A sum of squares for the transverse-field Ising model on an infinite chain with third-neighbour bonds

Each site has a spin ½ with Pauli matrices X, Y, Z, and a string is a product of these. H is the sum of h over all shifts of the site numbers. Enclose the ground-state energy per site, e₀, for
  (a) h = −2Z₁Z₂ − 2Z₁Z₄ − 3X₁
  (b) h = 3Z₁Z₂ + Z₁Z₄ − 2X₁

Bounds are rounded outwards (lower ones down, upper ones up). Unless stated otherwise, percentages come from the rounded numbers as printed.

(a) Giving each term its own lowest eigenvalue, e₀ ≥ −7. The aim is to write the energy as a constant plus squares A†A, whose means cannot be negative. H is unchanged by shifts. Average the ground state over them, and write ≃ between operators that then have equal means. In A†A, two strings with real coefficients leave a cross term only if they commute, and a relative factor i reverses that. Take
  A₁ = Z₃Z₄ + iY₁Z₂ − Z₁Z₃
    A₁†A₁ = 3 − 2Z₁Z₄ − 2X₁Z₂Z₃
  A₂ = 10 − 6Z₁Z₂ − 2X₁ − 2Z₂Z₃ − 4X₂ − 2iY₄Z₅ − 3iZ₂Y₅ + 4iZ₄Y₅
    A₂†A₂ = 189 − 120Z₁Z₂ − 40X₁ − 40Z₂Z₃ − 80X₂ + 24Z₁Z₃ + 8X₁Z₂Z₃ + 16X₁X₂ + 24Y₂Y₅ − 16X₄X₅ − 24Z₂Z₄ ≃ 189 − 160Z₁Z₂ − 120X₁ + 8X₁Z₂Z₃ + 24Y₁Y₄
  A₃ = 5 − 5Z₁Z₄ − 2X₁ + 2iZ₁Y₄
    A₃†A₃ = 58 − 50Z₁Z₄ − 20X₁ − 20X₄ − 8Y₁Y₄ ≃ 58 − 50Z₁Z₄ − 40X₁ − 8Y₁Y₄
Let W = 4A₁†A₁ + A₂†A₂ + 3A₃†A₃, and compare it with the energy term by term:
operator | coefficient in W | in 80h
Z₁Z₂ | −160 | −160
Z₁Z₄ | 4·(−2) + 3·(−50) = −158 | −160
X₁ | −120 + 3·(−40) = −240 | −240
X₁Z₂Z₃ | 4·(−2) + 8 = 0 | 0
Y₁Y₄ | 24 + 3·(−8) = 0 | 0
1 | 4·3 + 189 + 3·58 = 375 | 0
So 80h ≃ W − 375 − 2Z₁Z₄. As ⟨W⟩ ≥ 0 and no string's mean exceeds 1 in size, e₀ ≥ (−375 − 2)/80 = −4.7125.

For an upper bound, take these blocks side by side (unnormalized, with Z = 1 on ↑), repeated every two sites:
  5|↑⟩ + |↓⟩ on site 1, with ⟨X₁⟩ = 5/13, ⟨Z₁⟩ = 12/13
  5|↑⟩ + |↓⟩ on site 2, with ⟨X₂⟩ = 5/13, ⟨Z₂⟩ = 12/13
A term's mean is the product of its parts' means in the blocks. The terms of h and of its shift by 1 give e₀ ≤ [−2·(12/13)·(12/13) − 2·(12/13)·(12/13) − 3·(5/13) − 2·(12/13)·(12/13) − 2·(12/13)·(12/13) − 3·(5/13)]/2 = −771/169 ≤ −4.5621.

Hence −4.7125 ≤ e₀ ≤ −4.5621, a gap of 3.3% of the trial energy's depth below the spectrum's mean (at 0). A ring of 12 sites gives −4.570 (uncertified). Of the unrounded lower bound's slack in that ring, in shares rounded to add up, the squares in turn hold 23%, 71%, 3%, and the leftover terms 3%.

(b) Term by term, e₀ ≥ −6. Average as before. Take
  A₁ = 5 + 4Z₁Z₄ + Z₃Z₄ − 2X₄ − 2iZ₂Y₅ + 2iZ₄Y₅
    A₁†A₁ = 54 + 40Z₁Z₄ + 10Z₃Z₄ − 20X₄ + 8Z₁Z₃ − 8Y₄Y₅ − 8Z₂Z₄ ≃ 54 + 40Z₁Z₄ + 10Z₁Z₂ − 20X₁ − 8Y₁Y₂
  A₂ = 9 + 9Z₁Z₂ − 2X₂ − 3iY₁Z₂
    A₂†A₂ = 175 + 162Z₁Z₂ − 36X₂ − 54X₁ + 12Y₁Y₂ ≃ 175 + 162Z₁Z₂ − 90X₁ + 12Y₁Y₂
Let W = 3A₁†A₁ + 2A₂†A₂:
operator | in W | in 120h
Z₁Z₂ | 3·10 + 2·162 = 354 | 360
Z₁Z₄ | 3·40 = 120 | 120
X₁ | 3·(−20) + 2·(−90) = −240 | −240
Y₁Y₂ | 3·(−8) + 2·12 = 0 | 0
1 | 3·54 + 2·175 = 512 | 0
So 120h ≃ W − 512 + 6Z₁Z₂. Thus e₀ ≥ (−512 − 6)/120 = −259/60 ≥ −4.3167.

For an upper bound, take these blocks side by side, repeated every two sites:
  |↑⟩ + 7|↓⟩ on site 1, with ⟨X₁⟩ = 7/25, ⟨Z₁⟩ = −24/25
  7|↑⟩ + |↓⟩ on site 2, with ⟨X₂⟩ = 7/25, ⟨Z₂⟩ = 24/25
The terms of h and of its shift by 1 give e₀ ≤ [3·(−24/25)·(24/25) + (−24/25)·(24/25) − 2·(7/25) + 3·(24/25)·(−24/25) + (24/25)·(−24/25) − 2·(7/25)]/2 = −4.2464.

Hence −4.3167 ≤ e₀ ≤ −4.2464, a gap of 1.7% of the trial energy's depth below the spectrum's mean (at 0). A ring of 12 sites gives −4.252. The squares hold 77%, 18%, and the leftover terms 5%.